Two-dimensional He in a cavity of radius 1, antisymmetric: a lower bound from the local energy, built term by term

Electrons 1 and 2 move in the xy plane around a fixed nucleus of charge 2. Their distances from it are a and b, and from each other u, and ∇ acts on the coordinates of both. A hard wall confines them to a ≤ 1 and b ≤ 1. E is the lowest level with orbital angular momentum 0 whose spatial wave function is antisymmetric in 1 and 2 and even under y → −y. In atomic units
  H = −∇²/2 + V, with V = −2/a − 2/b + 1/u.
A large variational calculation gives E ≈ 0.3136 (computed). The task is to prove a lower bound without a basis set.

Use Hylleraas's coordinates s = a + b, t = a − b and u. Let p = ab, and let c = (a² + b² − u²)/(2ab) be the cosine of the angle at the nucleus. So V = 1/u − 2s/p, and the configurations are |t| ≤ u ≤ s, with a ≤ 1 and b ≤ 1. The lowest state is unique and has no nodes beyond those that its symmetry forces, so it is χ times a function of s, t and u that is even in t, where χ = st. As ∇²χ = 0, ∇²(χf) = χΔf, where Δf = ∇²f + 2∇χ·∇f/χ. Then
  |∇s|² = 2, |∇t|² = 2, |∇u|² = 2, ∇s·∇t = 0, ∇s·∇u = s(1 − c)/u, ∇t·∇u = t(1 + c)/u, Δs = 4/s + s/p, Δt = 4/t − t/p, Δu = 6/u.

The local energy of φ = χ exp(−S) is
  W = Hφ/φ = V + ΔS/2 − |∇S|²/2.
For any state ψ of this form, integration by parts gives ⟨ψ|H − W|ψ⟩ = ∫|∇ψ − ψ∇φ/φ|²/2 ≥ 0, so E ≥ inf W (Barta's inequality). Here S must be finite inside the region. It may have cusps, but no kink across a surface, which would add a delta function to W. W is concave in the coefficients of S, so optimizing them is a convex problem with one constraint for each configuration, and only a few constraints are active. Adding a multiple of f to S changes W at the rate Δf/2 − ∇S·∇f. It can raise the best bound by at most its coefficient times the sum of these rates, weighted by the active constraints' Lagrange multipliers. Limits are for ε → 0⁺. Where W diverges, the constraint is that its leading coefficient is not negative, and the rates are those of that coefficient. The rates use the printed coefficients. Multipliers and optimized values are only computed. The multipliers add up to 1, apart from those where W diverges, and negligible ones are left out. “Proved” means that W ≥ the bound, with its denominators cleared, was verified rigorously for all configurations by Bernstein subdivision. Proved bounds are rounded down, and the gaps and their percentages come from the bounds and E as printed.

Start with S = αs + βu + γ(ln(1 − a²) + ln(1 − b²)), for which
  W = 2α/s + (3β + 1)/u − β² + (α − 4)s/(2p) − 2γ/(1 − a²) − 2γa/(s(1 − a²)) − 2γa/(t(1 − a²)) − 2γa²/(1 − a²)² − 2γ/(1 − b²) − 2γb/(s(1 − b²)) + 2γb/(t(1 − b²)) − 2γb²/(1 − b²)² − (α − γa/(1 − a²) − γb/(1 − b²))² − (γb/(1 − b²) − γa/(1 − a²))² − βs(1 − c)(α − γa/(1 − a²) − γb/(1 − b²))/u − βt(1 + c)(γb/(1 − b²) − γa/(1 − a²))/u.
With γ = −0.6, β = −0.1 and α = 4, E ≥ −6.6 is proved, which leaves a gap of 6.9 to the computed E.
At the optimum, the active constraints are:
  (1) s = 1.3, t = 0, u = 0.62 (57° apart as seen from the nucleus): multiplier 1
  (2) s = 0.5 + ε, t = 0.5, u = 0.5 (electron 2 at the nucleus, in line on the same side of the nucleus): εW → α − 4, multiplier 7.6

Each new term comes from a scan of simple ones, with constants sized from the variational wave function. Every candidate in turn is added, with all the coefficients roughly optimized, and one is picked by how much of the gap it closes, with a penalty for a long Δf. The other candidates shown are sampled afterwards, favouring those that gain, but leaving out any that beat it or nearly tie. Pairs of the candidates shown are tried too, though some may be skipped. A pair is kept only if it looks clearly better than those tried that include the term picked and have no tiny coefficient. The search also tries dropping a term that it added earlier, or changing any constant in it. These tries are reported only when they are adopted.

Round 1. About 100 candidates are tried for a term δf, including these:
  f = t²/(0.5 + t²), Δf = 12/(0.5 + t²) − 2t²/(p(0.5 + t²)) − 28t²/(0.5 + t²)² + 2t⁴/(p(0.5 + t²)²) + 16t⁴/(0.5 + t²)³.
  f = s², Δf = 12 + 2s²/p.
  f = ln(1 + a) + ln(1 + b), Δf = 1/(a(1 + a)) + 2/(s(1 + a)) + 2/(t(1 + a)) − 1/(1 + a)² + 1/(b(1 + b)) + 2/(s(1 + b)) − 2/(t(1 + b)) − 1/(1 + b)².
  f = t²u², Δf = 8t²(3 + c) + 12u² − 2t²u²/p.
  f = t²/s, Δf = 12/s − 3t²/(sp).
  f = t²/(0.5 + s²), Δf = 12/(0.5 + s²) − 2t²/(p(0.5 + s²)) − 12t²/(0.5 + s²)² − 2s²t²/(p(0.5 + s²)²) + 16s²t²/(0.5 + s²)³.
  f = t²/(0.2 + s²), Δf = 12/(0.2 + s²) − 2t²/(p(0.2 + s²)) − 12t²/(0.2 + s²)² − 2s²t²/(p(0.2 + s²)²) + 16s²t²/(0.2 + s²)³.
With all the coefficients optimized again:
  f | rates at (1), (2) | weighted sum | best δ | bound
  t²/(0.5 + t²) | 12, −0.89 | 5.2 | 0.12 | −6.1
  s² | −18, 1 | −10 | −0.40 | −5.9
  ln(1 + a) + ln(1 + b) | −5.3, 1 | 2.3 | 3.7 | −1.4
  t²u² | 2.3, −0.25 | 0.4 | no gain (meaning under about 1% of what is left to gain)
  t²/s | 4.6, −3 | −18 | −0.45 | −0.8
  t²/(0.5 + s²) | 2.7, −1.8 | −11 | no gain
  t²/(0.2 + s²) | 3.2, −3.5 | −23 | no gain
Keep t²/s, so that S = αs + βu + γ(ln(1 − a²) + ln(1 − b²)) + δt²/s.
With δ = −0.45, γ = −1, β = −0.06 and α = 2.73, E ≥ −0.77 is proved, which leaves a gap of 1.1.
At the optimum, the active constraints are:
  (1) s = 0.701, t = 0.583, u = 0.583 (in line on the same side of the nucleus): multiplier 0.52
  (2) s = 1, t = 0, u = 1 (in line on opposite sides of the nucleus): multiplier 0.48
  (3) s = 1, t = 1 − ε, u = 1 (electron 2 at the nucleus, electron 1 at the wall, in line on opposite sides of the nucleus): ε²W → −2γ² − 2γ, multiplier 2

Round 2. About 100 candidates are tried for a term ηf, including these:
  f = (s² + t²)², Δf = 80(s² + t²).
  f = a²/(0.1 + a) + b²/(0.1 + b).
  f = t²/(0.2 + t²), Δf = 12/(0.2 + t²) − 2t²/(p(0.2 + t²)) − 28t²/(0.2 + t²)² + 2t⁴/(p(0.2 + t²)²) + 16t⁴/(0.2 + t²)³.
  f = t⁴/(0.3 + s)⁴, Δf = 40t²/(0.3 + s)⁴ − 4t⁴/(p(0.3 + s)⁴) − 16t⁴/(s(0.3 + s)⁵) − 4st⁴/(p(0.3 + s)⁵) + 40t⁴/(0.3 + s)⁶.
  f = s³, Δf = 24s + 3s³/p.
  f = u³/(0.3 + s)², Δf = 30u/(0.3 + s)² − 12su(1 − c)/(0.3 + s)³ − 8u³/(s(0.3 + s)³) − 2su³/(p(0.3 + s)³) + 12u³/(0.3 + s)⁴.
With all the coefficients optimized again:
  f | rates at (1), (2), (3) | weighted sum | best η | bound
  (s² + t²)² | 13, 8.0, 0 | 11 | 0.061 | −0.22
  a²/(0.1 + a) + b²/(0.1 + b) | 4.6, −3.7, 0 | 0.62 | 0.12 | −0.70
  t²/(0.2 + t²) | −5.9, 30, 0 | 11 | 0.0099 | −0.71
  t⁴/(0.3 + s)⁴ | 0.93, 0, 0 | 0.48 | 0.062 | −0.74
  s³ | 9.7, −6.0, 0 | 2.2 | 0.044 | −0.71
  u³/(0.3 + s)² | 8.0, −5.1, 0 | 1.7 | 0.097 | −0.61
Keep (s² + t²)², so that S = αs + βu + γ(ln(1 − a²) + ln(1 − b²)) + δt²/s + η(s² + t²)².
With η = 0.06, δ = −0.5, γ = −0.999, β = −0.06 and α = 2.61, E ≥ −0.24 is proved, which leaves a gap of 0.55.
At the optimum, the active constraints are:
  (1) s = 0.594, t = 0.482, u = 0.482 (in line on the same side of the nucleus): multiplier 0.525
  (2) s = 1.2, t = 0, u = 1.2 (in line on opposite sides of the nucleus): multiplier 0.45
  (3) s = 0.55, t = 0.41, u = 0.55 (in line on opposite sides of the nucleus): multiplier 0.02
  (4) s = 1.25, t = 0.7, u = 0.7 (in line on the same side of the nucleus): multiplier 0.005

Round 3. About 100 candidates are tried for a term ζf, including these:
  f = t²/(0.3 + s)², Δf = 12/(0.3 + s)² − 2t²/(p(0.3 + s)²) − 8t²/(s(0.3 + s)³) − 2st²/(p(0.3 + s)³) + 12t²/(0.3 + s)⁴.
  f = a²/(1 + a) + b²/(1 + b).
  f = u²/(2 + s)³, Δf = 16/(2 + s)³ − 12s(1 − c)/(2 + s)⁴ − 12u²/(s(2 + s)⁴) − 3su²/(p(2 + s)⁴) + 24u²/(2 + s)⁵.
  f = t²/(0.2 + s²).
  f = su²/(3 + s² + t²).
  f = a²/(0.1 + a) + b²/(0.1 + b).
  f = u³/(0.3 + s)².
With all the coefficients optimized again:
  f | rates at (1), (2), (3), (4) | weighted sum | best ζ | bound
  t²/(0.3 + s)² | −3.3, 2.7, 1.1, −8.8 | −0.54 | −0.053 | −0.20
  a²/(1 + a) + b²/(1 + b) | 2.2, −2.9, 2.5, −30 | −0.25 | −0.30 | −0.19
  u²/(2 + s)³ | 0.41, −0.29, −0.22, −0.75 | 0.077 | 2.2 | −0.06
  t²/(0.2 + s²) | −5.4, 3.7, 0.93, −10 | −1.2 | −0.038 | −0.19
  su²/(3 + s² + t²) | 1.5, −5.3, 0.79, −12 | −1.6 | −0.079 | −0.17
  a²/(0.1 + a) + b²/(0.1 + b) | 6.3, −6.1, 5.7, −42 | 0.47 | 0.088 | −0.19
  u³/(0.3 + s)² | 8.5, −7.2, −4.1, −11 | 1.1 | 0.10 | −0.11
Keep u²/(2 + s)³, so that S = αs + βu + γ(ln(1 − a²) + ln(1 − b²)) + δt²/s + η(s² + t²)² + ζu²/(2 + s)³.
With ζ = 2.3, η = 0.06, δ = −0.48, γ = −0.999, β = −0.23 and α = 2.683, E ≥ −0.08 is proved, which leaves a gap of 0.39.
At the optimum, the active constraints are:
  (1) s = 0.65, t = 0.51, u = 0.65 (in line on opposite sides of the nucleus): multiplier 0.349
  (2) s = 0.641, t = 0.515, u = 0.515 (in line on the same side of the nucleus): multiplier 0.33
  (3) s = 1.14, t = 0, u = 1.14 (in line on opposite sides of the nucleus): multiplier 0.17
  (4) s = 1.203, t = 0.472, u = 0.472 (in line on the same side of the nucleus): multiplier 0.15
  (5) s = 1.17, t = 0.8, u = 0.8 (in line on the same side of the nucleus): multiplier 0.001

Round 4. About 100 candidates are tried for a term κf, including these:
  f = u³/(1 + s)³, Δf = 30u/(1 + s)³ − 18su(1 − c)/(1 + s)⁴ − 12u³/(s(1 + s)⁴) − 3su³/(p(1 + s)⁴) + 24u³/(1 + s)⁵.
  f = t⁴/(0.3 + s)⁴.
  f = t²/(0.2 + u²), Δf = 12/(0.2 + u²) − 2t²/(p(0.2 + u²)) − 8t²(3 + c)/(0.2 + u²)² + 16t²u²/(0.2 + u²)³.
  f = t²/(s + u), Δf = 12/(s + u) − 2t²/(p(s + u)) − 4t²/(s(s + u)²) − 2t²(5 + 2c)/(u(s + u)²) − st²/(p(s + u)²) + 4st²(1 − c)/(u(s + u)³) + 8t²/(s + u)³.
  f = t⁴/s³, Δf = 40t²/s³ + 12t⁴/s⁵ − 7t⁴/(s³p).
  f = s².
  f = t²u, Δf = 2t²(5 + 2c)/u + 12u − 2t²u/p.
With all the coefficients optimized again:
  f | rates at (1), (2), (3), (4), (5) | weighted sum | best κ | bound
  u³/(1 + s)³ | −1.2, 1.7, −1.4, 0.56, −6.2 | −0.018 | no gain
  t⁴/(0.3 + s)⁴ | 2.8, 2.3, 0, 0.80, −9.6 | 1.8 | 0.025 | −0.03
  t²/(0.2 + u²) | 4.0, −17, 4.0, −6.5, −35 | −4.5 | −0.0062 | −0.05
  t²/(s + u) | 0.41, −3.9, 2.6, 0.93, −31 | −0.59 | −0.034 | −0.05
  t⁴/s³ | 9.6, 8.3, 0, 2.3, −31 | 6.4 | 0.0085 | −0.02
  s² | 6.3, 7.1, −11, −20, −160 | −0.49 | −0.016 | −0.06
  t²u | −1.3, 2.9, 6.8, 3.1, −120 | 2.0 | 0.025 | −0.04
Keep t⁴/s³, so that S = αs + βu + γ(ln(1 − a²) + ln(1 − b²)) + δt²/s + η(s² + t²)² + ζu²/(2 + s)³ + κt⁴/s³.
With κ = 0.008, ζ = 2.4, η = 0.061, δ = −0.493, γ = −0.999, β = −0.237 and α = 2.67, E ≥ −0.04 is proved, which leaves a gap of 0.35.
At the optimum, the active constraints are:
  (1) s = 1.12, t = 0, u = 1.12 (in line on opposite sides of the nucleus): multiplier 0.4395
  (2) s = 0.604, t = 0.499, u = 0.499 (in line on the same side of the nucleus): multiplier 0.35
  (3) s = 1.22, t = 0.42, u = 0.42 (in line on the same side of the nucleus): multiplier 0.12
  (4) s = 0.621, t = 0.503, u = 0.621 (in line on opposite sides of the nucleus): multiplier 0.09
  (5) s = 1.18, t = 0.8, u = 1 (88° apart as seen from the nucleus): multiplier 0.0005
  (6) s = ε, t = 0, u = ε (both at the nucleus, in line on opposite sides of the nucleus): εW → 4α + 3β + 6δ − 7, multiplier 0.13
  (7) s = 1 − ε + 0.04ε², t = 1 − ε, u = 1 − ε + 0.04ε² (electron 2 at the nucleus, electron 1 at the wall, in line on opposite sides of the nucleus): ε²W → −γ²/2 + 25α − γ/2 − 75δ − 25ζ/27 − 175κ − 100, multiplier 0.014

Round 5. About 60 candidates are tried for a term νf, including these:
  f = a⁴ + b⁴, Δf = 16(s² + t²).
  f = u²/(2 + s)², Δf = 16/(2 + s)² − 8s(1 − c)/(2 + s)³ − 8u²/(s(2 + s)³) − 2su²/(p(2 + s)³) + 12u²/(2 + s)⁴.
  f = t²u².
  f = t²/(0.5 + s + u), Δf = 12/(0.5 + s + u) − 2t²/(p(0.5 + s + u)) − 4t²/(s(0.5 + s + u)²) − 2t²(5 + 2c)/(u(0.5 + s + u)²) − st²/(p(0.5 + s + u)²) + 4st²(1 − c)/(u(0.5 + s + u)³) + 8t²/(0.5 + s + u)³.
  f = t²u.
  f = st², Δf = 12s + 4t²/s − st²/p.
  f = s²/(2 + s), Δf = 12/(2 + s) + 2s²/(p(2 + s)) − 12s/(2 + s)² − s³/(p(2 + s)²) + 4s²/(2 + s)³.
With all the coefficients optimized again:
  f | best ν | bound
  a⁴ + b⁴ | 0.091 | 0.05
  u²/(2 + s)² | −0.31 | 0.00
  t²u² | 0.020 | 0.01
  t²/(0.5 + s + u) | −0.055 | −0.01
  t²u | 0.035 | 0.03
  st² | 0.036 | 0.03
  s²/(2 + s) | −0.081 | 0.00
Keep a⁴ + b⁴, so that S = αs + βu + γ(ln(1 − a²) + ln(1 − b²)) + δt²/s + η(s² + t²)² + ζu²/(2 + s)³ + κt⁴/s³ + ν(a⁴ + b⁴).
With ν = 0.09, κ = 0.015, ζ = 2.4, η = 0.042, δ = −0.502, γ = −0.994, β = −0.24 and α = 2.688, E ≥ 0.04 is proved, which leaves a gap of 0.27.
At the optimum, the active constraints are:
  (1) s = 0.68, t = 0.52, u = 0.52 (in line on the same side of the nucleus): multiplier 0.37
  (2) s = 0.9, t = 0, u = 0.9 (in line on opposite sides of the nucleus): multiplier 0.28
  (3) s = 0.68, t = 0.48, u = 0.68 (in line on opposite sides of the nucleus): multiplier 0.22
  (4) s = 1.11, t = 0.67, u = 0.67 (in line on the same side of the nucleus): multiplier 0.13
  (5) s = ε, t = 0, u = ε (both at the nucleus, in line on opposite sides of the nucleus): εW → 4α + 3β + 6δ − 7, multiplier 0.064
  (6) s = 1 − ε + 0.007ε², t = 1 − ε, u = 1 − ε + 0.007ε² (electron 2 at the nucleus, electron 1 at the wall, in line on opposite sides of the nucleus): ε²W → −γ²/2 + 1000α/7 − γ/2 − 3000δ/7 − 1000ζ/189 − 1000κ − 4000/7, multiplier 0.0073

Round 6. About 60 candidates are tried for a term τf, including these:
  f = t²/(2 + s)², Δf = 12/(2 + s)² − 2t²/(p(2 + s)²) − 8t²/(s(2 + s)³) − 2st²/(p(2 + s)³) + 12t²/(2 + s)⁴.
  f = u³/s², Δf = 6u(3 + 2c)/s² + 4u³/s⁴ − 2u³/(s²p).
  f = a³ + b³, Δf = 3(6s² + t²)/s.
  f = t²/u, Δf = −2t²(3 + 2c)/u³ + 12/u − 2t²/(up).
  f = ln(1 + s² + t²), Δf = 8(4 + 3s² + 3t²)/(1 + s² + t²)².
With all the coefficients optimized again:
  f | rates at (1), (2), (3), (4), (5), (6) | weighted sum | best τ | bound
  t²/(2 + s)² | −0.00078, 0.71, 0.24, −0.26, 0, −42 | −0.089 | −0.33 | 0.072
  u³/s² | 19, −6.5, −12, 6.2, 1, −290 | 1.3 | 0.020 | 0.062
  a³ + b³ | 2.1, 3.5, 2.4, −17, 0, 0 | 0.075 | no gain
  t²/u | −9.1, 6.7, 5.6, −9.2, 6, −290 | −3.2 | −0.030 | 0.137
  ln(1 + s² + t²) | 1.76, 0.254, 2.06, −11.4, 0, 0 | −0.31 | no gain
Keep t²/u, so that S = αs + βu + γ(ln(1 − a²) + ln(1 − b²)) + δt²/s + η(s² + t²)² + ζu²/(2 + s)³ + κt⁴/s³ + ν(a⁴ + b⁴) + τt²/u.
With τ = −0.03, ν = 0.12, κ = 0.02, ζ = 1.2, η = 0.04, δ = −0.4856, γ = −0.9857, β = −0.192 and α = 2.668, E ≥ 0.129 is proved, which leaves a gap of 0.18.

In all, S = 2.668s − 0.192u − 0.9857(ln(1 − a²) + ln(1 − b²)) − 0.4856t²/s + 0.04(s² + t²)² + 1.2u²/(2 + s)³ + 0.02t⁴/s³ + 0.12(a⁴ + b⁴) − 0.03t²/u
gives E ≥ 0.129. The gap is 2.7% of the first one. Optimized, all the terms give 0.137, and leaving out one that was added earlier would give:
  without t²/s: −1.49
  without (s² + t²)²: 0.06
  without u²/(2 + s)³: 0.10
  without t⁴/s³: 0.00
  without a⁴ + b⁴: −0.01